Free energy of a mixed-spin Heisenberg cluster of six sites

Quantum spins a, b, c, d, f of size 1/2 and e of size 2 have H = ΣJ S·S′ = a·d + a·e + b·e + c·e + d·e + d·f. With ħ and Boltzmann's constant 1, bound F = −T ln Z at T = 1.

Bounds are rounded outwards (lower ones down, upper ones up), and the gaps between them come from the printed numbers.

There are 2⁵ × 5 = 160 states. With X = S(S + 1) = 3/4 and 6, the means mₙ of Hⁿ over them are m₁ = 0, m₂ = ΣJ²XX′/3 = (2×(3/4)² + 4×(3/4)×6)/3 = 51/8 and, with one triangle, ade, m₃ = (2/3)ΣΠ(JX) − ΣJ³XX′/6 = (2/3)(27/8) − (153/8)/6 = −15/16. Exact integer traces give the next ones as 3081/32, −3879/64, 248553/128, −704907/256.

Adding angular momenta, d·(a + e + f) ≥ −2 and e·(a + b + c) ≥ −9/2, so H ≥ −13/2. Parallel spins give the ceiling 9/2.

Z/160 is the mean over the spectrum of φ(x) = exp(−x), whose derivatives alternate in sign. A Gauss, Radau or Lobatto rule replaces the spectrum by a few weighted nodes with the same first K moments. It fixes none, one or both of those two ends as nodes, and the others are the roots of an orthogonal polynomial. By Hermite's remainder it overestimates Z if it has a node at −13/2, and otherwise underestimates it.
K = 2: Radau gives (51/389) φ(−13/2) + (338/389) φ(51/52) ≈ 87.20 + 0.33, so F ≥ −9.548.
   Radau gives (54/71) φ(−17/12) + (17/71) φ(9/2) ≈ 3.13607 + 0.00266, so F ≤ −6.218.
K = 3: Lobatto gives 0.061550 φ(−13/2) + 0.76209 φ(−63/122) + 0.17636 φ(9/2) ≈ 40.94 + 1.28 + 0.002, so F ≥ −8.819.
   Gauss, from the roots of 136x² + 20x − 867, gives 0.4854452 φ(−2.599476) + 0.5146 φ(2.452) ≈ 6.532 + 0.044, so F ≤ −6.958.
K = 4: Radau, from the roots of 9498x² − 13996x − 45453, gives 0.033788 φ(−13/2) + 0.5897 φ(−1.572) + 0.3765 φ(3.045) ≈ 22.47 + 2.84 + 0.02, so F ≥ −8.308.
   Radau, from the roots of 659x² + 1873x − 1685, gives 0.27857 φ(−3.560) + 0.59618 φ(0.7182) + 0.12525 φ(9/2) ≈ 9.80 + 0.29 + 0.001, so F ≤ −7.386.
K = 5: Lobatto, from the roots of 55933x² + 72767x − 187531, gives 0.018647 φ(−13/2) + 0.3843 φ(−2.594) + 0.48920 φ(1.293) + 0.10789 φ(9/2) ≈ 12.40 + 5.14 + 0.13 + 0.001, so F ≥ −7.948.
   Gauss, from the roots of x³ + 0.72922x² − 14.996x − 3.7113, gives 0.18069 φ(−4.1371) + 0.5760 φ(−0.2455) + 0.2433 φ(3.653) ≈ 11.315 + 0.736 + 0.006, so F ≤ −7.564.
K = 6: Radau, from the roots of x³ − 1.188112x² − 12.17037x + 5.464178, gives 0.01268480 φ(−13/2) + 0.2790080 φ(−3.17976) + 0.5193936 φ(0.437181) + 0.1889136 φ(3.93069) ≈ 8.437 + 6.708 + 0.335 + 0.004, so F ≥ −7.815.
   Radau, from the roots of x³ + 4.18086x² − 5.18552x − 12.5368, gives 0.103413 φ(−4.71673) + 0.4469 φ(−1.384) + 0.3555 φ(1.920) + 0.09419 φ(9/2) ≈ 11.562 + 1.784 + 0.052 + 0.001, so F ≤ −7.670.

Twenty traces took <0.01 s. Gaps are relative to −T ln 160 − F, which is 2.65 at the last row's midpoint, and some odd K are skipped.
K | F ≥ | F ≤ | gap
6 | −7.815 | −7.670 | 5.5%
7 | −7.747 | −7.701 | 1.7%
8 | −7.729 | −7.715 | 0.53%
9 | −7.7226 | −7.7191 | 0.13%
10 | −7.72078 | −7.71999 | 0.030%
12 | −7.720348 | −7.720312 | 0.0014%
14 | −7.7203234 | −7.7203223 | 4.2×10⁻⁵%
For the lower bound at K = 6, the bond-by-bond floor −15/2 gives −7.905, and the floor −5.92 from a certified diagonalization gives −7.771.

The susceptibility has χT = tr M²e^(−H/T)/Z, with M = ΣSᶻ. The same rules bound that trace, on the spectrum weighted by M², and it is divided by the opposite bound on Z. The mean of M² over all states is ΣX/3 = 13/4, that of M²H is (2/9)ΣJXX′ = 17/4, and higher powers of H give 741/32, 4007/64, 44599/128, 284047/256. With K = 12:
T | F ≥ | F ≤ | χT ≥ | χT ≤
4 | −21.092 | −21.091 | 2.295 | 2.296
2 | −11.668 | −11.667 | 1.615 | 1.616
1 | −7.721 | −7.720 | 0.900 | 0.901
1/2 | −6.437 | −6.429 | 0.43 | 0.46
1/4 | −6.22 | −6.07 | 0.12 | 0.62